Saturation field of competing exchange on the stacked Shastry–Sutherland lattice, J = (−3, 1, 1)

Spins 1/2 sit on the infinite stacked Shastry–Sutherland lattice (identical layers directly above each other). Its 3D cell has four sites (A1 to A4), and A3(0,−1,0) is A3 shifted by (0,−1,0) cells. Each cell's 14 bonds form three symmetry classes:
class 1, J₁ = −3: A1–A3, A1–A3(0,−1,0), A1–A4, A1–A4(1,0,0), A2–A3, A2–A3(−1,0,0), A2–A4, A2–A4(0,1,0) (in a layer, making sheets)
class 2, J₂ = 1: A1–A2, A3–A4(1,1,0) (in a layer, making dimers)
class 3, J₃ = 1: A1–A1(0,0,1), A2–A2(0,0,1), A3–A3(0,0,1), A4–A4(0,0,1) (between layers, making chains)
H = Σ J Sᵢ·Sⱼ − h Σ Sᶻᵢ counts each bond once, with ħ = 1. Bound h*, the least h at which the fully polarized state is a ground state.

Bounds are rounded outwards (lower ones down, upper ones up), and a tiny safety margin can shift even round values. Gaps come from the printed bounds.

Let p₁, p₂, p₃ average the singlet projector Π = 1/4 − S·S by class, and n average ν = 1/2 − Sᶻ. A cell's energy exceeds the polarized state's by 24p₁ − 2p₂ − 4p₃ + 4hn. Since 0 ≤ Πᵢⱼ ≤ νᵢ + νⱼ, and the antiferromagnetic couplings sum to 3 at A1, h* ≤ 3.

Give a magnon, or one flipped spin, the amplitudes u = 1, 1, 1, 1 on A1, A2, A3, A4, changing sign with each step along the third axis. A bond's Π is then (Δu)²/2, and by class Σ(Δu)² is 0, 0 and 4 × 2² = 16. So h* ≥ 16/(2 × 4) = 2.

A search for compact bound states of two, three or four magnons found none that beats one magnon.

Spread the coefficients of 24p₁ − 2p₂ − 4p₃ + 4hn over a cluster to make an operator W, perhaps with added terms whose weights cancel over equivalent places. If W ≥ 0, then summing its symmetry copies shows that no state lies below the polarized one, so h* ≤ h. Here is one of 11 clusters tried with tuned weights, the best trade-off of bound and simplicity in its size range:
I, A1 with four of its seven neighbours: A1, A3(0,−1,0), A4(1,0,0), A1(0,0,1), A1(0,0,−1)
The table has the best h at which a search by Newton's method certified each, to 0.001, with the number of free weights in brackets.
cluster | sites | equal weights | tuned weights | added pair terms | added three-site terms | gap relative to 2.000 | seconds
I | 5 | 2.234 | 2.001 (2) | none free | none free | 0.050% | 0.2

At h = 2.01, number the sites of I from 1 to 5 and share out these weights evenly:
Π, class 1, total 24: 24 over 1–2, 1–3
Π, class 2, total −2: −2 over 2–3
Π, class 3, total −4: −4 over 1–4, 1–5
ν, total 8.04: 4 over 1; 0 over 2, 3; 4.04 over 4, 5
With 1 to 5 flipped spins, W's lowest levels are 0.0079, 0.55, 1.4, 4.2, 8.0. Interval Cholesky factorization proves W ≥ 0.0079 outside the polarized state, where it vanishes, so h* ≤ 2.01. The table's 2.001 comes from a separate certificate at that h, with the weights tuned to seven decimals.

The best upper bound is the table's entry for I with tuned weights, whose certificate isn't printed. So 2.000 ≤ h* ≤ 2.001. The two sides are only 0.001 apart.